Exactly solvable pieces for the SU(5) Heisenberg model on a bond-depleted body-centred cubic lattice, J = (1, 3/4, 1, 1)

SU(5) spins, each with five colours, sit on an infinite body-centred cubic lattice with 1/3 of its bonds removed. Its 3D cell has six sites (A, B1, B2, C1, C2, D), and D(1,1,0) is D shifted by (1,1,0) cells. Each cell's 16 bonds form four symmetry classes:
class 1, J₁ = 1: C1–D, C1–D(1,1,0), C2–D, C2–D(−1,−1,0) (making one-dimensional strands)
class 2, J₂ = 3/4: B1–C1, B1–C1(−1,−1,0), B2–C2(−1,0,1), B2–C2(0,1,1) (making chains)
class 3, J₃ = 1: A–B1, A–B1(−1,−1,0), A–B2(1,0,0), A–B2(0,−1,0) (making one-dimensional strands)
class 4, J₄ = 1: A–B1(−1,0,0), A–B1(0,−1,0), A–B2, A–B2(1,−1,0) (making one-dimensional strands)
H = Σ J Pᵢⱼ counts each bond once, and Pᵢⱼ swaps two sites' colours. Bound the ground-state energy per site, e.

Decimal bounds are rounded outwards (lower ones down, upper ones up). Gaps and percentages come from the printed numbers.

Let pₖ be the mean of ⟨P⟩ over class k. The classes have 2/3, 2/3, 2/3 and 2/3 bonds per site, so e = (2/3)p₁ + (1/2)p₂ + (2/3)p₃ + (2/3)p₄. An operator inequality on a small piece, averaged over its symmetry copies, constrains p₁, p₂, p₃ and p₄ in any state. Minimizing e under such constraints gives a lower bound. A piece's sites are numbered as listed. The sum C of all swaps within a set equals Σ (column − row) over the boxes of its Young diagram, which has at most five rows, and subsets' diagrams combine by the Littlewood–Richardson rule. Diagrams are given by row lengths, in the order of the C terms.

Single bonds allow −1 ≤ p₁, p₂, p₃, p₄ ≤ 1, so e ≥ −5/2, with the optimum p = (−1, −1, −1, −1).

Stars.
(a) On the six-arm star {B1, A, C1, A(1,0,0), A(0,1,0), A(1,1,0), C1(−1,−1,0)}, P₁₂+P₁₃+P₁₄+P₁₅+P₁₆+P₁₇ = C(1…7) − C(2…7) has minimum −4, at [2,2,1³] [2,2,1,1] (C = −9, −5) and [3,1⁴] [3,1³] (C = −7, −3), and next −3, for example at [2³,1] [2³] (C = −6, −3). Its bonds 1–3, 1–7 (class 2), 1–2, 1–6 (class 3) and 1–4, 1–5 (class 4) give 2p₂ + 2p₃ + 2p₄ ≥ −4, which the last optimum's −6 violates.
(b) On the eight-arm star {A, B1, B2, B1(−1,0,0), B1(0,−1,0), B2(1,0,0), B2(0,−1,0), B1(−1,−1,0), B2(1,−1,0)}, P₁₂+P₁₃+P₁₄+P₁₅+P₁₆+P₁₇+P₁₈+P₁₉ = C(1…9) − C(2…9) has minimum −4, at [2⁴,1] [2⁴] (C = −12, −8), [3,2,2,1,1] [3,2,2,1] (C = −8, −4), [3,3,1³] [3,3,1,1] (C = −6, −2) and others, and next −3. Its bonds 1–2, 1–6, 1–7, 1–8 (class 3) and 1–3, 1–4, 1–5, 1–9 (class 4) give 4p₃ + 4p₄ ≥ −4, which the last optimum's −8 violates.
By p₁ ≥ −1, (a) and (b), e = (2/3)p₁ + (1/4)(2p₂ + 2p₃ + 2p₄) + (1/24)(4p₃ + 4p₄) ≥ −2/3 − 1 − 1/6 = −11/6, now at p = (−1, −1, 0, −1).

Complete multipartite pieces.
(c) On the complete bipartite graph of 2 + 4 sites {A, A(1,0,0), B1, B1(0,−1,0), B2(1,0,0), B2(1,−1,0)}, P₁₃+P₁₄+P₁₅+P₁₆+P₂₃+P₂₄+P₂₅+P₂₆ = C(1…6) − C(3…6) − C(1,2) has minimum −6, at [2,1⁴] [2,1,1] [1,1] (C = −9, −2, −1), and next −4, for example at [2,2,1,1] [2,2] [1,1] (C = −5, 0, −1). Its bonds 1–3, 1–5, 2–4, 2–6 (class 3) and 1–4, 1–6, 2–3, 2–5 (class 4) give 4p₃ + 4p₄ ≥ −6, which the last optimum's −4 satisfies.
They gain nothing, as p = (−1, −1, 0, −1) still satisfies all 8 inequalities kept for these pieces. The others aren't listed here.

Trial states give upper bounds.
A group of n sites, antisymmetrized in n colours, has P = −1 inside. Between groups of n and m sites with s colours in common, ⟨P⟩ = s/(nm).
Colour {A, B1, B2, A(0,1,0)} with 1,2,3,4, {C1, B1(1,1,0)} with 2,5, {C2, D, C1(−1,−1,0), D(−1,−1,0)} with 1,3,4,5 and {B2(0,1,0), C2(−1,1,1)} with 2,5, and repeat by (1,0,0), (0,2,0) and (0,0,1). Then p₁ = (4 × (−1) + 4 × 1/8)/8 = −7/16, p₂ = (2 × (−1) + 4 × 1/8 + 2 × 3/16)/8 = −9/64, p₃ = (2 × (−1) + 4 × 1/8 + 2 × 1/4)/8 = −1/8 and p₄ = (2 × (−1) + 4 × 1/8 + 2 × 1/4)/8 = −1/8, so e ≤ −203/384 < −0.5286.
Colour {A, A(0,−1,0), B2(0,−1,0), B1(−1,−1,0), B2(1,−1,0)} with 1,2,3,4,5, {B1, A(0,1,0), B1(−1,0,0), B2(1,0,0)} with 1,2,3,4, {C1, C2, D, C2(1,1,0)} with 1,2,3,5 and {C1(−1,0,0), C1(0,1,0), C2(0,1,0), D(−1,0,0), D(0,1,0)} with 1,2,3,4,5, and repeat by (1,2,0), (1,−1,0) and (0,0,1). Then p₁ = (8 × (−1) + 4 × 1/5)/12 = −3/5, p₂ = (4 × 3/16 + 8 × 1/5)/12 = 47/240, p₃ = (4 × (−1) + 8 × 1/5)/12 = −1/5 and p₄ = (5 × (−1) + 5 × 1/5 + 2 × 1/4)/12 = −7/24, so e ≤ −907/1440 < −0.6298.
Random colours have e = 1/2, and the second state gains 1627/1440 on that.

Each row keeps the pieces above it, except in the last column. Gaps run from the exact fractions above to the −907/1440 of the second state, relative to that gain.
pieces added | inequalities kept for these pieces (the strongest for each left side) | e ≥ | gap | e ≥ from these and single bonds
single bonds | 8 | −2.5000 | 166% | −2.5000
stars | 22 | −1.8334 | 107% | −1.8334
complete multipartite pieces | 8 | −1.8334 | 107% | −2.1667
The last column also rests on:
  for complete multipartite pieces, e = (2/3)p₁ + (1/2)p₂ + (1/6)(4p₃ + 4p₄) ≥ −2/3 − 1/2 − 1 = −13/6
Of the inequalities kept in all rows together, 27 aren't printed above, as no bound in the table needs them.

So −1.8334 ≤ e ≤ −0.6298. The second state leaves slack 2/5 in p₁ ≥ −1, 409/120 in (a) and 61/30 in (b). Multiplied by 2/3, 1/4 and 1/24, that is 22%, 71% and 7% of the gap of 1733/1440. With e ≤ −907/1440, the inequalities above force p₁ ≤ 0.806.

With unweighted pieces alone, the bound depends on the number of colours as follows:
colours | inequalities that decide | e ≥
2 | 4p₁ ≥ −1 (four-arm star); 2p₂ + 2p₃ + 2p₄ ≥ −1 (six-arm star); 4p₃ + 4p₄ ≥ −1 (eight-arm star) | −11/24
3 | 4p₁ ≥ −2 (four-arm star); 2p₂ + 2p₃ + 2p₄ ≥ −2 (six-arm star); 4p₃ + 4p₄ ≥ −2 (eight-arm star) | −11/12
4 | 4p₁ ≥ −3 (four-arm star); 2p₂ + 2p₃ + 2p₄ ≥ −3 (six-arm star); 4p₃ + 4p₄ ≥ −3 (eight-arm star) | −11/8
5 | p₁ ≥ −1 (bond); 2p₂ + 2p₃ + 2p₄ ≥ −4 (six-arm star); 4p₃ + 4p₄ ≥ −4 (eight-arm star) | −11/6
6 | p₁ ≥ −1 (bond); p₂ ≥ −1 (bond); 4p₃ + 4p₄ ≥ −5 (eight-arm star) | −2
8 | p₁ ≥ −1 (bond); p₂ ≥ −1 (bond); 4p₃ + 4p₄ ≥ −7 (eight-arm star) | −7/3